From density inequalities to an energy bound: Fm⁴⁰⁺

The fermium ion Fm⁴⁰⁺ has 60 electrons and a fixed nucleus, with H = Σᵢ(−½∇ᵢ² − 100/rᵢ) + W (continuum, nonrelativistic, atomic units), where W sums 1/rᵢⱼ over 1770 pairs. A state with density ρ has kinetic energy T ≥ K∫ρ^(5/3) with K = 2.235 (Lieb–Thirring, with Frank, Hundertmark, Jex and Nam's constant), and ⟨W⟩ ≥ D(ρ) − C∫ρ^(4/3) with C = 1.68 (Lieb–Oxford), where D is the Hartree energy. Use them to bound Fm⁴⁰⁺'s lowest energy E.

Bounds are rounded outwards (lower ones down, upper ones up). Gaps and percentages come from the printed numbers.

The Hartree–Fock determinant [Kr] 4d¹⁰ 4f¹⁴ ¹S gives E ≤ −30474. It has T = 30475 against K∫ρ^(5/3) = 22691, and a repulsion 443 below its Hartree energy against the allowance C∫ρ^(4/3) = 967 (ρ spherically averaged). So Lieb–Thirring gives away 7784, or 26% of T, and Lieb–Oxford 524.

Without W, Lieb–Thirring gives E ≥ −1.471 × 100² × 60^(1/3) ≥ −57588, where the exact shells give −100²(2/2 + 8/8 + 18/18 + 32/32) ≥ −40000. To keep W, use D(ρ) ≥ ∫Vρ − D(σ), which drops D(ρ − σ) ≥ 0. Here σ is a sum of Gaussians of charges q and radii a, with the potential V = Σq erf(r/a)/r. Then E ≥ 60μ − D(σ) + ∫min[Kρ^(5/3) − Cρ^(4/3) − (100/r − V + μ)ρ], minimized over ρ at each point. With (q, a) = (0.84, 0.0049), (5.2, 0.023), (17.4, 0.074), (36.4, 0.2) and μ = −78, E ≥ −46117. That is still 6117 below the bare shells.

Instead, apply Lieb–Thirring only to a share ε of T, just to tame the concave term, and keep the rest exact. As f(ρ) = εKρ^(5/3) − Cρ^(4/3) ≥ −C²ρ/(4εK), that costs about εT + 60C²/(4εK) = 30475ε + 18.9/ε, which suggests ε ≈ 0.025. The full bound is best at ε = 0.024, which leaves 60 electrons in h = −0.488∇² − 100/r + V − C²/(0.096K), a shift of about 13.2. Then (q, a) = (1.2, 0.0085), (4.9, 0.033), (15, 0.089), (39, 0.25) gives D(σ) ≤ 8642.90 (the unrounded sum of self-energies near 67.6, 290, 1009, 2427 and cross terms near 195, 227, 211, 874, 855, 2487) and, per electron, the lower bounds 1s² −4526.42, 2s² −844.78, 2p⁶ −820.61, 3s² −262.22, 3p⁶ −250.39, 3d¹⁰ −228.41, 4s² −111.18, 4p⁶ −105.61, 4d¹⁰ −95.28, 4f¹⁴ −81.04, so E ≥ −22920.32 − 8642.90 ≥ −31564.

A better line under f is a tangent to its convex envelope g, taken at the local value of σ: f(ρ) ≥ g(σ) + g′(σ)(ρ − σ). For ε = 0.034, g = f above ρ = (C/(2εK))³ = 1351, where the determinant has about 16 electrons. Now h = −0.483∇² − 100/r + V + g′(σ), with (q, a) = (0.15, 0.0044), (1.2, 0.01), (5.1, 0.035), (15, 0.091), (38.7, 0.25). The tables give its terms at a few radii (adding V's parts as rounded), and then its filled levels beside the unscreened ones.

r | σ | V | g′(σ)
0.01 | 105000 | 15 + 101 + 160 + 185 + 175 = 636 | 176
0.02 | 23200 | 7 + 60 + 148 + 183 + 174 = 572 | 39.1
0.05 | 5850 | 3 + 24 + 98 + 169 + 172 = 466 | 0.758
0.1 | 1450 | 1 + 12 + 51 + 132 + 166 = 362 | −9.13
0.2 | 263 | 0.7 + 6.0 + 25.5 + 74.9 + 143.6 = 250.7 | −9.29
0.5 | 8.15 | 0.3 + 2.4 + 10.2 + 30.0 + 77.0 = 119.9 | −9.29

subshell | electrons | −100²/(1.932n²) | determinant's orbital energy | level ≥
1s | 2 | −5176 | −4469 | −4410.69
2s | 2 | −1294 | −837 | −831.09
2p | 6 | −1294 | −813 | −810.20
3s | 2 | −575 | −256 | −257.41
3p | 6 | −575 | −244 | −246.71
3d | 10 | −575 | −222 | −226.43
4s | 2 | −323 | −103 | −107.37
4p | 6 | −323 | −97.0 | −102.13
4d | 10 | −323 | −86.4 | −92.17
4f | 14 | −323 | −71.7 | −78.10

With D(σ) ≤ 8680.11 (the unrounded sum of self-energies near 2.04, 57.4, 296, 986, 2390 and cross terms near 18.6, 24.5, 27.9, 26.2, 190, 222, 209, 885, 882, 2462) and ∫[σg′(σ) − g(σ)] ≤ 257.42, E ≥ −22446.76 − 8680.11 − 257.42 ≥ −31385. Other shares, with σ refitted, give:

ε | constant shift: E ≥ | tangent: E ≥ | gain
0.009 | −32413 | −32407 | 6
0.02 | −31596 | −31515 | 81
0.07 | −32567 | −31584 | 983
0.1 | −33562 | −31829 | 1733

Evaluating each step in the determinant splits the gap (uncertified):

step | constant, ε = 0.024 | tangent, ε = 0.034
Lieb–Oxford | 524 | 524
Lieb–Thirring on εT | 187 | 265
replacing f by a line | 366 | 112
D(ρ − σ) | 1 | 1
the rest (orbital relaxation, mesh and rounding) | 12 | 9

The pointwise, constant and tangent bounds miss the determinant by 51%, 3.6% and 3.0% of its energy. In the last, Lieb–Oxford causes 58% of the gap. The bound −31385 closes 90% of the bare shells' gap. Onsager's smearing, which needs no share of T, gives the best bound, E ≥ −30898. The pointwise, constant and tangent bounds took 0.8, 1 and 9 seconds, but the constant one started from the σ of Onsager's bound, which took 7.